⁵⁰Ca in the f7/2–p3/2–p1/2–f5/2 shell model with a Gaussian force, spin 1

⁵⁰Ca is modelled as ten neutrons outside an inert ⁴⁰Ca core, in the finite basis of the orbits 0f7/2, 1p3/2, 1p1/2 and 0f5/2 at ε = 0, 2.1, 4 and 6.5 MeV. They interact only through the force v exp(−r₁₂²/b²), for oscillator orbitals of length b, with v = −30 MeV in spin singlets and 6 MeV in triplets. Bound E, the lowest of the 1,223 levels with spin I = 1.

Bounds are rounded outwards (lower ones down, upper ones up). Gaps come from the printed numbers.

Some diagonal elements of the interaction V, in MeV:
f7/2–f7/2, J = 0, 2, 4, 6: −1.79, −0.65, −0.28, −0.14
f7/2–p3/2, J = 2…5: −1.10, −0.08, −0.35, 0.22
f7/2–p1/2, J = 3, 4: 0.13, −0.52
p3/2–p3/2, J = 0, 2: −1.77, −0.44
p3/2–p1/2, J = 1, 2: 0.22, −1.10
p1/2–p1/2, J = 0: −0.78
Between J = 0 pairs in f7/2, p3/2, p1/2, f5/2, V ≈ [−1.79, −0.64, −0.49, −1.93; −0.64, −1.77, −1.41, −0.59; −0.49, −1.41, −0.78, −0.37; −1.93, −0.59, −0.37, −1.23].

Average over all determinants of (f7/2)⁸ (p3/2)². Pair counts times means of the unrounded V are 28·(−0.335) for f7/2–f7/2, 16·(−0.214) for f7/2–p3/2 and 1·(−0.663) for p3/2–p3/2. With Σε = 4.2, this centroid, taken without regard to spin, is −9.27.

H is the sum over 45 pairs of V + (ε₁ + ε₂)/9, whose lowest eigenvalues are at least −3.691 (J = 0), −2.562 (J = 2), −1.783 (J = 4) and −1.454 (J = 0). So E ≥ 45·(−3.691) ≥ −166.10. By Yang's bound one pair state holds at most 10·12/(2·20) = 3 pairs, so filling the multiplets gives E ≥ 3·(−3.691) + 15·(−2.562) + 27·(−1.783) ≥ −97.65.

Minimizing ⟨H⟩ over two-body density matrices that obey necessary conditions gives a lower bound. Coupled to good angular momentum, the matrix has 94 entries, with ⟨I²⟩ = 2 (which fixes the spin only on average). D, Q and G require ⟨O†O⟩ ≥ 0 for O = aa, a†a† and a†a, and T1 and T2 require ⟨O†O + OO†⟩ ≥ 0 for a†a†a† and a†a†a, in blocks labelled by the rank of O. Where a row's optimum clearly violates a block not yet imposed, one is named.
conditions | blocks, largest size | E ≥ | gap | violated eigenvalue | time
D | 7, 8 | −119.47 | 2627% | G(1): −5.1 | 20 ms
DQ | 14, 8 | −118.47 | 2604% | G(1): −4.0 | 30 ms
DG | 15, 13 | −12.56 | 100% | Q(0): −0.085 | 60 ms
DQG | 22, 13 | −12.46 | 98% | T2(5/2): −0.035 | 60 ms
+T1 | 31, 28 | −12.25 | 93% | T2(3/2): −0.013 | 0.2 s
+T2 | 41, 89 | −12.07 | 88% | – | 2 s
From above, diagonalization (16,808 states, 7 s) gives −8.33. So −12.07 ≤ E ≤ −8.33 MeV, with the lower bound from the +T2 row, whose own certificate isn't printed. Gaps to that upper bound are shares of 4.23 MeV, the depth of V's lowest eigenvalue.

In the trial state, the DQG certificate's squares make up its gap of 4.13 MeV (G 90%, D 8%, Q 2%). Of its 8 G blocks, these matter most. Listed, from unrounded values, are the lowest eigenvalue at the DQ optimum, the MeV lost if the block is dropped, its squares' value in the trial state, and the main transitions in its leading square.
block | eigenvalue | loss | value | transitions
(1) | −4.00 | 35 | 2.17 | 65% f5/2→f7/2, 10% p1/2→p3/2, 8% f7/2→f7/2
(3) | −4.00 | 1.3 | 0.73 | 35% f7/2→f7/2, 19% p3/2→f7/2, 14% p1/2→f7/2
(2) | −4.00 | 0.72 | 0.72 | 69% f5/2→f7/2, 13% f5/2→p3/2, 6% p1/2→p3/2
(4) | −2.38 | 0.076 | 0.04 | 85% f5/2→f7/2, 7% f5/2→p3/2
(5) | −2.38 | 0.0091 | 0.04 | 58% f7/2→f7/2, 29% f5/2→f5/2, 12% p3/2→f7/2

The orbits' occupations (uncertified), and the number of pairs in the fullest J = 0 state:
optimum | f7/2 | p3/2 | p1/2 | f5/2 | pairs
DQ | 4.00 | 2.00 | 1.00 | 3.00 | 26.38
DQG | 7.66 | 1.98 | 0.17 | 0.20 | 1.26
+T1 | 7.65 | 1.97 | 0.18 | 0.20 | 1.35
+T2 | 7.67 | 1.99 | 0.18 | 0.17 | 1.31
diagonalization | 7.68 | 1.18 | 0.94 | 0.19 | 1.00

With ⟨H⟩ ≤ −8.33 added, the last rung proves that the lowest state has, on average, 5.26 to 8.00 nucleons in f7/2, 0.19 to 4.00 in p3/2, 0.00 to 1.89 in p1/2 and 0.00 to 1.54 in f5/2.